Local energies for the quantum dimer model on a graph of ten sites and 19 bonds

The bonds ⟨ij⟩ are 1–2, 1–3, 1–4, 2–3, 2–4, 3–4, 3–5, 4–5, 5–6, 5–7, 5–8, 6–7, 6–8, 6–9, 7–8, 7–10, 8–9, 8–10, 9–10. The states are the coverings of all sites by disjoint bonds. Each way of re-pairing two dimers has amplitude −t, and adds v to the energy of the covering that allows it. Enclose the lowest eigenvalue E₀ for
  (a) t = 1; v = −4
  (b) t = 1; v = −1
  (c) t = 1; v = −3

Bounds are rounded outwards (lower ones down, upper ones up). Percentages come from the rounded numbers as printed.

(a) No off-diagonal element is positive, so by Perron–Frobenius some ground state is nonnegative and has every symmetry. Up to the site permutations (1 2), (3 4) and (6 7)(9 10), the amplitudes (with their weights) are ψ₁ on [1–2 3–4 5–6 7–8 9–10] (2), ψ₂ on [1–2 3–4 5–6 7–10 8–9] (2), ψ₃ on [1–2 3–4 5–8 6–7 9–10] (1), ψ₄ on [1–2 3–4 5–8 6–9 7–10] (1), ψ₅ on [1–3 2–4 5–6 7–8 9–10] (4), ψ₆ on [1–3 2–4 5–6 7–10 8–9] (4), ψ₇ on [1–3 2–4 5–8 6–7 9–10] (2), ψ₈ on [1–3 2–4 5–8 6–9 7–10] (2). The weight w counts the configurations that share an amplitude. H is symmetric for the squared norm Σ wψ², and ⟨H⟩ = Σ wψ(Hψ)/Σ wψ². On the amplitudes, H acts as
  (Hψ)₁ = −21ψ₁ − ψ₂ − ψ₃ − 2ψ₅
  (Hψ)₂ = −ψ₁ − 16ψ₂ − ψ₄ − 2ψ₆
  (Hψ)₃ = −2ψ₁ − 20ψ₃ − ψ₄ − 2ψ₇
  (Hψ)₄ = −2ψ₂ − ψ₃ − 20ψ₄ − 2ψ₈
  (Hψ)₅ = −ψ₁ − 22ψ₅ − ψ₆ − ψ₇
  (Hψ)₆ = −ψ₂ − ψ₅ − 17ψ₆ − ψ₈
  (Hψ)₇ = −ψ₃ − 2ψ₅ − 21ψ₇ − ψ₈
  (Hψ)₈ = −ψ₄ − 2ψ₆ − ψ₇ − 21ψ₈
The row sums are −25, −20, −25, −25, −25, −20, −25, −25, so E₀ ≥ −25 (Gershgorin).

For any positive ψ, the lowest level is a weighted average of the entry-by-entry ratios Hψ/ψ, as the overlap of ψ with that nonnegative ground state shows. So the least ratio is a lower bound (Barta), while ⟨H⟩ is an upper bound. ψ = (5, 2, 6, 4, 5, 2, 6, 4) gives Hψ = (−123, −45, −146, −98, −123, −45, −146, −98), with ratios of about −24.6, −22.5, −24.33, −24.5, −24.6, −22.5, −24.33, −24.5. The least gives E₀ ≥ −123/5 = −24.6, and ⟨H⟩ = (−1230 − 180 − 876 − 392 − 2460 − 360 − 1752 − 784)/(50 + 8 + 36 + 16 + 100 + 16 + 72 + 32) = −1339/55 ≤ −24.3454.

ψ = (17, 5, 19, 12, 17, 5, 19, 12) gives Hψ = (−415, −119, −464, −293, −415, −119, −464, −293), with ratios of about −24.41, −23.8, −24.42, −24.42, −24.41, −23.8, −24.42, −24.42. The least gives E₀ ≥ −464/19 ≥ −24.4211, and ⟨H⟩ = (−14110 − 1190 − 8816 − 3516 − 28220 − 2380 − 17632 − 7032)/(578 + 50 + 361 + 144 + 1156 + 100 + 722 + 288) = −2512/103 ≤ −24.3883.

Hence −24.4211 ≤ E₀ ≤ −24.3883, a gap of 0.75% of the trial energy's depth below the best unsymmetrized configuration (at −20). Numerically (uncertified) E₀ ≈ −24.3910, so the lower bound has 92% of the slack.

(b) Now
  (Hψ)₁ = −6ψ₁ − ψ₂ − ψ₃ − 2ψ₅
  (Hψ)₂ = −ψ₁ − 4ψ₂ − ψ₄ − 2ψ₆
  (Hψ)₃ = −2ψ₁ − 5ψ₃ − ψ₄ − 2ψ₇
  (Hψ)₄ = −2ψ₂ − ψ₃ − 5ψ₄ − 2ψ₈
  (Hψ)₅ = −ψ₁ − 7ψ₅ − ψ₆ − ψ₇
  (Hψ)₆ = −ψ₂ − ψ₅ − 5ψ₆ − ψ₈
  (Hψ)₇ = −ψ₃ − 2ψ₅ − 6ψ₇ − ψ₈
  (Hψ)₈ = −ψ₄ − 2ψ₆ − ψ₇ − 6ψ₈
The row sums are −10, −8, −10, −10, −10, −8, −10, −10, so E₀ ≥ −10.

ψ = (4, 2, 4, 3, 4, 2, 4, 3) gives Hψ = (−38, −19, −39, −29, −38, −19, −39, −29), with ratios of about −9.5, −9.5, −9.75, −9.67, −9.5, −9.5, −9.75, −9.67. The least gives E₀ ≥ −39/4 = −9.75, and ⟨H⟩ = (−304 − 76 − 156 − 87 − 608 − 152 − 312 − 174)/(32 + 8 + 16 + 9 + 64 + 16 + 32 + 18) = −623/65 ≤ −9.5846.

ψ = (10, 5, 11, 8, 10, 5, 11, 8) gives Hψ = (−96, −48, −105, −77, −96, −48, −105, −77), with ratios of about −9.6, −9.6, −9.55, −9.625, −9.6, −9.6, −9.55, −9.625. The least gives E₀ ≥ −77/8 = −9.625, and ⟨H⟩ = (−1920 − 480 − 1155 − 616 − 3840 − 960 − 2310 − 1232)/(200 + 50 + 121 + 64 + 400 + 100 + 242 + 128) = −4171/435 ≤ −9.5885.

Hence −9.625 ≤ E₀ ≤ −9.5885, a gap of 0.80% of the trial energy's depth below the best unsymmetrized configuration (at −5). Numerically E₀ ≈ −9.5887, so the lower bound has over 99% of the slack.

(c) Now
  (Hψ)₁ = −16ψ₁ − ψ₂ − ψ₃ − 2ψ₅
  (Hψ)₂ = −ψ₁ − 12ψ₂ − ψ₄ − 2ψ₆
  (Hψ)₃ = −2ψ₁ − 15ψ₃ − ψ₄ − 2ψ₇
  (Hψ)₄ = −2ψ₂ − ψ₃ − 15ψ₄ − 2ψ₈
  (Hψ)₅ = −ψ₁ − 17ψ₅ − ψ₆ − ψ₇
  (Hψ)₆ = −ψ₂ − ψ₅ − 13ψ₆ − ψ₈
  (Hψ)₇ = −ψ₃ − 2ψ₅ − 16ψ₇ − ψ₈
  (Hψ)₈ = −ψ₄ − 2ψ₆ − ψ₇ − 16ψ₈
The row sums are −20, −16, −20, −20, −20, −16, −20, −20, so E₀ ≥ −20.

ψ = (5, 2, 6, 4, 5, 2, 6, 4) gives Hψ = (−98, −37, −116, −78, −98, −37, −116, −78), with ratios of about −19.6, −18.5, −19.33, −19.5, −19.6, −18.5, −19.33, −19.5. The least gives E₀ ≥ −98/5 = −19.6, and ⟨H⟩ = (−980 − 148 − 696 − 312 − 1960 − 296 − 1392 − 624)/(50 + 8 + 36 + 16 + 100 + 16 + 72 + 32) = −1068/55 ≤ −19.4181.

ψ = (18, 6, 20, 13, 18, 6, 20, 13) gives Hψ = (−350, −115, −389, −253, −350, −115, −389, −253), with ratios of about −19.44, −19.17, −19.45, −19.46, −19.44, −19.17, −19.45, −19.46. The least gives E₀ ≥ −253/13 ≥ −19.4616, and ⟨H⟩ = (−12600 − 1380 − 7780 − 3289 − 25200 − 2760 − 15560 − 6578)/(648 + 72 + 400 + 169 + 1296 + 144 + 800 + 338) ≤ −19.4328.

Hence −19.4616 ≤ E₀ ≤ −19.4328, a gap of 0.65% of the trial energy's depth below the best unsymmetrized configuration (at −15). Numerically E₀ ≈ −19.4337, so the lower bound has 97% of the slack.